Closed-walk bounds for the Kitaev model on a bond-depleted hyperoctagon lattice, K = (1, 1, 1, 1)

Spins 1/2, with their three Pauli matrices Γ, sit on an infinite hyperoctagon lattice with 1/12 of its bonds removed. Its 3D cell has eight sites (A1, A2, B1, B2, C1, C2, D1, D2), and B2(−1,−1,0) is B2 shifted by (−1,−1,0) cells. Each cell's eleven bonds form four symmetry classes:
class 1, K₁ = 1: A1–B1, A1–B2, A2–B1, A2–B2(−1,−1,0) (making chains)
class 2, K₂ = 1: C1–D1, C1–D2, C2–D1, C2–D2(1,1,0) (making chains)
class 3, K₃ = 1: A1–C2(0,0,−1), A2–C1 (making dimers)
class 4, K₄ = 1: B1–B2(0,−1,0) (making dimers)
A site uses a different Γ for each of its bonds in H = Σ K ΓᵢΓⱼ. Bound the ground-state energy per site, e, without assuming a flux sector.

Bounds are rounded outwards (lower ones down, upper ones up). Gaps come from the printed bounds.

Kitaev's mapping turns H into free Majorana fermions with conserved bond signs uᵢⱼ = −uⱼᵢ = ±1. For the best signs, e = −⟨|ε|⟩/2, averaged over the eigenvalues ε of Mᵢⱼ = iKuᵢⱼ. Row sums show |ε| ≤ 3. The moments μₙ = ⟨εⁿ⟩ count closed walks, and odd loops cancel against their reverses. Let w₁, w₂, w₃, w₄ be the mean product of iu around these loops, from −1 (π flux) to 1:
w₁: A1–B1–A2–C1–D1–C2–D2(1,1,0)–C1(1,1,0)–A2(1,1,0)–B2, two decagons a cell
w₂: A1–B1–B2(0,−1,0)–A2(1,0,0)–B1(1,0,0)–A1(1,0,0)–B2(1,0,0)–B1(1,1,0)–A2(1,1,0)–B2, one decagon a cell
w₃: A1–B1–A2–B2(−1,−1,0)–B1(−1,0,0)–A2(−1,0,0)–C1(−1,0,0)–D1(−1,0,0)–C2(−1,0,0)–D2(0,1,0)–C1(0,1,0)–A2(0,1,0)–B1(0,1,0)–B2, four 14-site loops a cell
w₄: A1–B2–B1(0,1,0)–A1(0,1,0)–C2(0,1,−1)–D1(0,1,−1)–C1(0,1,−1)–A2(0,1,−1)–B1(0,1,−1)–B2(0,0,−1)–A2(1,1,−1)–C1(1,1,−1)–D2(1,1,−1)–C2(0,0,−1), one 14-site loop a cell
With ΣK² = 3 at A1, 3 at B1, 3 at C1 and 2 at D1,
  μ₂ = 11/4
  μ₄ = 51/4
  μ₆ = 275/4
  μ₈ = 1603/4
  μ₁₀ = 9811/4 + 5w₁ + (5/2)w₂
  μ₁₂ = 62103/4 + 108w₁ + 60w₂
  μ₁₄ = 402903/4 + 1477w₁ + 910w₂ + 14w₃ + (7/2)w₄

Cauchy–Schwarz gives e ≥ −√μ₂/2 ≥ −0.8292. An even polynomial that touches t = |ε| from above at 1 and 5/2 uses more:
  1475 + 2211t² − 272t⁴ + 16t⁶ − 3430t = (t − 1)²(2t − 5)²(59 + 28t + 4t²) ≥ 0.
Averaging gives 3430⟨|ε|⟩ ≤ 20749/4 for any flux. So e ≥ −20749/27440 > −0.7562.

For a trial sector, take u = 1 along each bond as listed, but −1 on A1–C2(0,0,−1) and B1(0,0,1)–B2(0,−1,1), repeated by (1,0,0), (0,1,0) and (0,0,2). Then w₁ = 1, w₂ = 1, w₃ = 1 and w₄ = −1, and this sector has μ₄ = 51/4 and μ₆ = 275/4. Hölder's inequality gives e ≤ −√(μ₂³/μ₄)/2 ≤ −0.6385, and polynomials under |ε| of degree 8, 12, 16, 20 and 32 give −0.6915, −0.7104, −0.7184, −0.7222 and −0.7258. An uncertified band sum is −0.7285.

Any even polynomial above |ε| on [0, 3] bounds e from below once every loop is given its worst flux. A linear program picks one of each degree, and Sturm's theorem checks it. The last two columns describe the uncertified optimum, and like the gap they use the loop relations.
degree | loop types | e ≥ | with loop relations | relative gap to −0.7258 | touches at t | w₁, w₂, w₃, w₄
2 | 0 | −0.8292 | −0.8292 | 14% | 1.7 | –
4 | 0 | −0.7875 | −0.7875 | 8.5% | 1.4, 3.0 | –
6 | 0 | −0.7549 | −0.7549 | 4.0% | 1.0, 2.4 | –
8 | 0 | −0.7480 | −0.7480 | 3.1% | 0.8, 2.2, 3.0 | –
10 | 2 | −0.7412 | −0.7412 | 2.1% | 0.7, 1.9, 2.6 | 1, 1
12 | 2 | −0.7391 | −0.7391 | 1.8% | 0.6, 1.8, 2.5, 3.0 | 1, 1
14 | 4 | −0.7364 | −0.7364 | 1.5% | 0.5, 1.5, 2.2, 2.7 | 1, 1, 1, 1
16 | 9 | −0.7358 | −0.7354 | 1.3% | 0.5, 1.4, 2.1, 2.6, 3.0 | 1, 1, 1, −1
18 | 18 | −0.7348 | −0.7341 | 1.1% | 0.5, 1.2, 1.9, 2.4, 2.7 | 1, 1, 1, −1
20 | 33 | −0.7346 | −0.7335 | 1.1% | 0.4, 1.1, 1.8, 2.3, 2.7, 3.0 | 1, 1, 1, −1
The 416 loop relations at degree 20 are among the linear inequalities that follow when two loops' signs fix that of a third.

The best lower bound is the table's entry for degree 20 with loop relations, from a separate polynomial that isn't printed. So −0.7335 ≤ e ≤ −0.7258. The 0.0077 between the bounds is too wide for this energy argument to fix the sign of w₁, w₂ or w₃. Only w₁, w₂ and w₃ were tested in this way.